Seven quantum particles joined as a network of 12 bonds: bounds from springs

Seven distinguishable particles of mass 1 move in the two-dimensional continuum at zero total momentum. They are bonded along 12, 14, 15, 16, 17, 23, 25, 26, 27, 34, 35, 56, and H = Σpᵢ²/2mᵢ + Σ_bonds v(r), with ħ = 1. Bound the ground-state energy E for v = ln r and v = r^(3/2).

Bounds are rounded outwards (lower ones down, upper ones up), and the constants in their formulas in the safe direction. Percentages come from the printed numbers.

If the kinetic energy is at least Σap², with each p conjugate to its bond, then E is at least the sum of the lowest levels e(a) of ap² + v. The naive split divides each particle's 1/2m equally among its bonds. Any springs kr²/2 on the bonds give a split that wastes nothing: if their ground state has ⟨r²⟩ = D on a bond, then a = kD²/2 and p = Σₗ⟨rₗ·r⟩pₗ/⟨r²⟩ (optimized Hall–Post). In the tables D, a and e are rounded down in turn, and sums count each bond of a row. For k = 1 the normal modes' z = ω² solve z⁶ − 24z⁵ + 230z⁴ − 1120z³ + 2907z² − 3800z + 1953 = 0, and are 1.60, 2.13, 3.14, 4.86, 5.87, 6.40, so Σω = ΣD ≈ 11.65.
bonds | naive a | D | a
12 | 1/10 + 1/10 = 1/5 | 0.830819 | 0.345130
14 | 1/10 + 1/4 = 7/20 | 1.078675 | 0.581769
15 | 1/10 + 1/8 = 9/40 | 0.884251 | 0.390949
16 | 1/10 + 1/6 = 4/15 | 0.937400 | 0.439359
17 | 1/10 + 1/4 = 7/20 | 1.042285 | 0.543179
23 | 1/10 + 1/6 = 4/15 | 0.965790 | 0.466375
25 | 1/10 + 1/8 = 9/40 | 0.867451 | 0.376235
26 | 1/10 + 1/6 = 4/15 | 0.933318 | 0.435541
27 | 1/10 + 1/4 = 7/20 | 1.042732 | 0.543645
34 | 1/6 + 1/4 = 5/12 | 1.119773 | 0.626945
35 | 1/6 + 1/8 = 7/24 | 0.989939 | 0.489989
56 | 1/8 + 1/6 = 7/24 | 0.960938 | 0.461700

For v = ln r, scaling gives e(a) ≥ 0.526508 + (ln a)/2. The best springs obey k ∝ 1/D, solved by iteration (0.06 s) and rounded.
bond | naive e | e at k = 1 | tuned k | D | a | e
12 | −0.2783 | −0.0055 | 1 | 0.87899 | 0.38631 | 0.0509
14 | 0.0015 | 0.2556 | 0.69 | 1.27548 | 0.56126 | 0.2377
15 | −0.2194 | 0.0569 | 0.94 | 0.93526 | 0.41111 | 0.0820
16 | −0.1344 | 0.1152 | 0.88 | 1.00054 | 0.44047 | 0.1165
17 | 0.0015 | 0.2213 | 0.74 | 1.18909 | 0.52315 | 0.2025
23 | −0.1344 | 0.1451 | 0.82 | 1.06936 | 0.46884 | 0.1477
25 | −0.2194 | 0.0377 | 0.97 | 0.91002 | 0.40164 | 0.0704
26 | −0.1344 | 0.1109 | 0.89 | 0.99091 | 0.43694 | 0.1125
27 | 0.0015 | 0.2217 | 0.74 | 1.18659 | 0.52095 | 0.2004
34 | 0.0887 | 0.2930 | 0.65 | 1.34846 | 0.59096 | 0.2635
35 | −0.0896 | 0.1698 | 0.8 | 1.09741 | 0.48172 | 0.1613
56 | −0.0896 | 0.1400 | 0.86 | 1.02402 | 0.45090 | 0.1282
Summing over bonds gives E ≥ −1.2063 (naive), 1.7617 (k = 1) and 1.7736 (tuned k). Parabolas α + 1.29 kr²/2 that touch v lie above it, so envelope theory gives Σα + Σω ≤ −6.3712 + 10.5534 × √1.29, and E ≤ 5.6152. A Gaussian with variances sD has ⟨H⟩ ≤ 2.6384/s + 6 ln s + 1.0814, so E ≤ 2.1519 at s = 0.44. Write it as exp(−ρ²/4s). Any function of this hyperradius ρ sees at most −0.87947∇² + 12 ln ρ − 13.314 in 12 dimensions, the operator that reproduces those terms, so E ≤ 2.0706.
Thus 1.7736 ≤ E ≤ 2.0706. Relative to ⟨T⟩ = 6, the three splits fall short by 55%, 5.1% and 5.0%, and the envelope misses by 59%. Tuning the springs closes 4% of the gap left at k = 1.

For v = r^(3/2), scaling gives e(a) ≥ 1.88446 a^(3/7). The best springs obey k ∝ 1/D^(1/4), solved by iteration (0.05 s) and rounded.
bond | naive e | e at k = 1 | tuned k | D | a | e
12 | 0.945 | 1.194481 | 1 | 0.841733 | 0.354257 | 1.207918
14 | 1.201 | 1.494052 | 0.93 | 1.114802 | 0.577894 | 1.489779
15 | 0.994 | 1.260031 | 0.98 | 0.896739 | 0.394029 | 1.264275
16 | 1.069 | 1.324675 | 0.97 | 0.952484 | 0.440004 | 1.325508
17 | 1.201 | 1.450744 | 0.94 | 1.071145 | 0.539255 | 1.446244
23 | 1.069 | 1.358990 | 0.96 | 0.985941 | 0.466598 | 1.359268
25 | 0.994 | 1.239483 | 0.99 | 0.877767 | 0.381385 | 1.246726
26 | 1.069 | 1.319729 | 0.97 | 0.947473 | 0.435386 | 1.319528
27 | 1.201 | 1.451278 | 0.94 | 1.071035 | 0.539144 | 1.446116
34 | 1.294 | 1.542713 | 0.92 | 1.161161 | 0.620215 | 1.535594
35 | 1.111 | 1.388064 | 0.96 | 1.010372 | 0.490008 | 1.388087
56 | 1.111 | 1.353135 | 0.96 | 0.977010 | 0.458183 | 1.348707
Summing over bonds gives E ≥ 13.259 (naive), 16.377375 (k = 1) and 16.377750 (tuned k). Parabolas α + 1.67 kr²/2 that touch v lie above it, so envelope theory gives Σα + Σω ≤ 2.466 + 11.406 × √1.67, and E ≤ 17.206. A Gaussian with variances sD has ⟨H⟩ ≤ 2.85140/s + 18.4257 s^(3/4), so E ≤ 16.395 at s = 0.406. Functions of its hyperradius see at most −0.950467∇² + 2.90218 ρ^(3/2) in 12 dimensions, so E ≤ 16.391.
Thus 16.377750 ≤ E ≤ 16.391. Relative to the best upper bound, the three splits fall short by 19%, 0.083% and 0.081%, and the envelope misses by 5.0%. Tuning the springs closes 3% of the gap left at k = 1.